Ternary alloy on the quartz net: how to share the energy among clusters

The infinite quartz net has sites (1,0,0), (0,1,1), (1,1,2), repeated with periods (2,0,0), (0,2,0) and (0,0,3), with metric R² = 2x² + 2xy + 2y² + z². Each site holds an atom X, Y or Z. An X or Y has the energy −μ, and a pair of them has V, labelled by its symmetry class and species. Z has no energy.

class | R² | example | pairs per site
1 | 3 | (1,0,0) to (0,1,1) | 2

Bound the ground-state energy per site, E₀, for (V₁_XX, V₁_YY, V₁_XY, μ_X, μ_Y) = (3, 2, −1, 3, 4), (4, 4, 3, 1, 1) and (8, 1, 2, 9, 5).

With θ and P the fractions of sites and of ordered pairs that hold those species, the energy per site is E = 2V₁_XX P₁_XX + 2V₁_YY P₁_YY + 4V₁_XY P₁_XY − μ_X θ_X − μ_Y θ_Y. If a cluster's energy ε averages to E over its symmetry images, then E₀ ≥ min ε. Equal shares divide each coefficient by the number of such terms in the cluster. Optimized shares, from a linear program, move weight between terms that are congruent under the lattice's symmetries. Consistent marginals also allow differences of congruent products that are not in H, which average to zero too. Every bound is checked exactly on all states. The clusters need not be nested, and a site's letter also stands for its value.

sites | cluster | terms in θ_X, θ_Y, P₁_XX, P₁_YY, P₁_XY | states up to symmetry
2 | a (1,0,0), b (0,1,1) | 2, 2, 1, 1, 2 | 6
3 | a (1,0,0), b (0,1,1), c (1,1,2) | 3, 3, 2, 2, 4 | 18
5 | a (1,0,0), b (−1,2,0), c (0,1,1), d (−1,1,2), e (1,1,2) | 5, 5, 4, 4, 8 | 81
6 | a (1,1,−1), b (1,0,0), c (1,2,0), d (0,1,1), e (2,1,1), f (1,1,2) | 6, 6, 6, 6, 12 | 216

The 2-site cluster can be checked by hand. The table below lists its states up to symmetry, with their sums of the terms in θ_X, θ_Y, P₁_XX, P₁_YY, P₁_XY, and their energies.
For (3, 2, −1, 3, 4), equal shares for (θ_X, θ_Y, P₁_XX, P₁_YY, P₁_XY) are (−3/2, −2, 6, 4, −2), which gives ε₁ ≥ −11/2.
For (4, 4, 3, 1, 1), equal shares are (−1/2, −1/2, 8, 8, 6), which gives ε₂ ≥ −1/2.
For (8, 1, 2, 9, 5), equal shares are (−9/2, −5/2, 16, 2, 4), which gives ε₃ ≥ −9/2.

ab | sums of its terms | 2ε₁ | 2ε₂ | 2ε₃
ZZ | 0, 0, 0, 0, 0 | 0 | 0 | 0
ZX | 1, 0, 0, 0, 0 | −3 | −1 | −9
ZY | 0, 1, 0, 0, 0 | −4 | −1 | −5
XX | 2, 0, 1, 0, 0 | 6 | 14 | 14
XY | 1, 1, 0, 0, 1 | −11 | 10 | −6
YY | 0, 2, 0, 1, 0 | 0 | 14 | −6

For (3, 2, −1, 3, 4), take species Y where z ≡ 0 mod 2; otherwise species X (6-site cell). Its moments (θ_X, θ_Y, P₁_XX, P₁_YY, P₁_XY) are (1/2, 1/2, 0, 0, 1/2), so E₀ ≤ −11/2. The table gives a lowest state of each cluster under equal shares, and its lower bounds. Gaps, in brackets, are relative to the ordering energy (a uniformly random configuration’s energy minus this one’s), −5/3 + 11/2 = 23/6. Consistent marginals gain nothing over optimized shares on these clusters. An entry “same” repeats the bound to its left.

sites | lowest state | equal | optimized
2 | XY | −11/2 | same
3 | YXY | −17/3 (4.3%) | −11/2
5 | YYXYY | −29/5 (7.8%) | −11/2
6 | XYYXXY | −11/2 | same

So E₀ = −11/2. On 3 sites equal shares pick YXY, which, averaged over the cluster's symmetries, gives ⟨aˣbʸ⟩ = 0 but ⟨aʸbˣ⟩ = 1 (aˣ is 1 if a holds X, and otherwise 0), although these are congruent.

For (4, 4, 3, 1, 1), take species Y where z ≡ 0 mod 2; otherwise species Z (6-site cell). Its moments are (0, 1/2, 0, 0, 0), so E₀ ≤ −1/2. Gaps, in brackets, are relative to the ordering energy, 22/9 + 1/2 = 53/18. Consistent marginals gain nothing over optimized shares on these clusters.

sites | lowest state | equal | optimized
2 | ZX | −1/2 | same
3 | XZX | −2/3 (5.7%) | −1/2
5 | XXZXX | −4/5 (10%) | −1/2
6 | ZXXZZX | −1/2 | same

So E₀ = −1/2. On 3 sites equal shares pick XZX, which gives ⟨bˣ⟩ = 0 but ⟨aˣ⟩ = 1.

For (8, 1, 2, 9, 5), take species X where z ≡ 0 mod 2; otherwise species Z (6-site cell). Its moments are (1/2, 0, 0, 0, 0), so E₀ ≤ −9/2. Gaps, in brackets, are relative to the ordering energy, −16/9 + 9/2 = 49/18. Consistent marginals gain nothing over optimized shares on these clusters.

sites | lowest state | equal | optimized
2 | ZX | −9/2 | same
3 | XZX | −6 (55%) | −9/2
5 | XXZXX | −36/5 (99%) | −9/2
6 | ZXXZZX | −9/2 | same

So E₀ = −9/2.

The linear programs for the two largest clusters took 0.06 s on 5 sites and 0.08 s on 6 sites.